How a Zeeman field on N8 polarizes the rest of benzonitrile

Benzonitrile, C₇H₅N, is the planar ring C(CN)–CH–CH–CH–CH–CH, numbered 1 to 6 in that order, with C7–N8 on C1. The ring atoms lie on a circle in the yz plane, with z pointing from its centre to C1 and numbers increasing from +z towards +y, and outside bonds are radial. Its bonds, and their symmetric copies, are C1–C2 = 1.41, C2–C3 = 1.40, C3–C4 = 1.40, C1–C7 = 1.44, C7–N8 = 1.16 and C–H = 1.09 Å. Ĥ is the Coulomb Hamiltonian of 8 π electrons (46 more are frozen) in 8 orbitals: π₁² π₂² π₃² π₄² of Hartree–Fock (RHF) in cc-pVDZ, and the 4 virtual π combinations closest to the STO-3G space. Its rounded integrals define a finite-basis problem, not the continuum one. Energies are in Eh, with totals counted from E(RHF) = −322.461 Eh. The Fock levels are π₁ −0.548 (24% on C1), π₂ −0.478 (34% on N8), π₃ −0.362, π₄ −0.355 (29% on C1), π₅ 0.165 (26% on C4), π₆ 0.212, π₇ 0.349 (31% on C7) and π₈ 0.465 (23% on C1). Percentages are uncertified weights of orbitals on atoms and, below, of vectors in excitations i → a of the RHF determinant (only the largest are listed).

ψ is the lowest of 924 ¹A₁ states (in C₂v), with energy E₀. Let O_b be the π spin S_z on atom b, in Löwdin-orthogonalized projections of the valence STO-3G functions. Adding −εO_a to Ĥ, where a is N8, changes ⟨O_b⟩ by εR_b to first order. Bound R_b, first when b is C1. Bounds are rounded outwards. Widths are taken from the printed bounds; other table entries, intermediate steps and diagnostics use unrounded values.

As an exception, the self-response's ratio to the uncoupled one comes from the printed numbers. Its range is rounded outwards.

R_b = 2⟨f|K⁻¹|g⟩, where K = Ĥ − E₀, and f and g are O_aψ and O_bψ, both triplets. An untimed diagonalization, then verified, supplies ψ and the gap in K ⪰ Δ for each symmetry in which f has a part:
symmetry | states | lowest state | Δ | f consists of | ‖f‖ | ‖g‖ | ⟨f, g⟩
³A₁ | 1176 | 53% π₄ → π₅ | 0.180 | 29% π₂ → π₇ and 16% π₂ → π₅ | 0.406 | 0.3941 | 0.0059

For any x and y, with residuals r = f − Kx and s = g − Ky, J = ⟨f, y⟩ + ⟨x, s⟩ is off by ⟨r|K⁻¹|s⟩. As ‖2K⁻¹ − 1/Δ‖ ≤ 1/Δ, R_b lies in 2J + (⟨r, s⟩ ± ‖r‖‖s‖)/Δ (Barnsley–Robinson). With x = y = 0 this is (0.005919 ± 0.4060×0.3941)/0.180 ≈ [−0.86, 0.93]. Taking x = f/ω, with f's mean excitation energy ω = 0.285, and y likewise, gives 0.0860 + (0.01107 ± 0.1058×0.2083)/0.180 ≈ [0.02, 0.27]. Later rows make J stationary in larger spaces: the span of O_cψ over all atoms c, or excitations of the determinant. Widths are relative to the uncertified R_b = 0.160.
x and y | dimension | ms | 2J | centre shift | ± | R_b | relative width | R_a
x = y = 0 | 0 | 5 | 0 | 0.033 | 0.889 | [−0.86, 0.93] | 1120% | [0.00, 1.84]
x ∝ f, y ∝ g | 1 | 8 | 0.086 | 0.061 | 0.122 | [0.02, 0.27] | 156% | [1.15, 1.29]
span of all O_cψ | 5 | 6 | 0.147 | 0.021 | 0.072 | [0.09, 0.24] | 94% | [1.190, 1.259]
singles | 10 | 14 | 0.081 | 0.13 | 0.818 | [−0.61, 1.03] | 1020% | [0.86, 2.45]
up to doubles | 88 | 14 | 0.089 | 0.139 | 0.797 | [−0.57, 1.03] | 1000% | [0.88, 2.46]
up to triples | 376 | 15 | 0.153 | 0.03 | 0.127 | [0.05, 0.31] | 162% | [1.18, 1.40]
up to quadruples | 800 | 28 | 0.155 | 0.022 | 0.084 | [0.09, 0.27] | 112% | [1.19, 1.35]
up to quintuples | 1088 | 44 | 0.15989 | 0.00061 | 0.00235 | [0.1581, 0.1629] | 3.0% | [1.2105, 1.2135]

The 5 vectors made from the correlated ψ give an interval 11 times narrower than the 88 excitations of the determinant.

For all atoms, beside the uncertified sum over uncoupled RHF orbitals:
b | bonds from N8 | ⟨f, g⟩ | uncoupled | x ∝ f, y ∝ g | span of all O_cψ | up to quintuples | first of all the trial spaces to fix the sign
N8 | 0 | 0.1648 | 0.329 | [1.15, 1.29] | [1.190, 1.259] | [1.2105, 1.2135] | x ∝ f, y ∝ g
C7 | 1 | −0.1532 | −0.284 | [−1.19, −1.00] | [−1.121, −1.058] | [−1.0802, −1.0775] | x ∝ f, y ∝ g
C1 | 2 | 0.0059 | 0.008 | [0.02, 0.27] | [0.09, 0.24] | [0.1581, 0.1629] | x ∝ f, y ∝ g
C2, C6 | 3 | −0.0087 | −0.019 | [−0.24, −0.04] | [−0.23, −0.09] | [−0.1552, −0.1514] | x ∝ f, y ∝ g
C3, C5 | 4 | 0.0029 | 0.0004 | [−0.04, 0.15] | [0.00, 0.14] | [0.0676, 0.0713] | up to quintuples
C4 | 5 | −0.0060 | −0.015 | [−0.21, 0.00] | [−0.21, −0.05] | [−0.1285, −0.1235] | span of all O_cψ

The signs provably alternate with the number of bonds. By the best bounds on R_a, the self-response is 3.67 to 3.69 times the uncoupled one.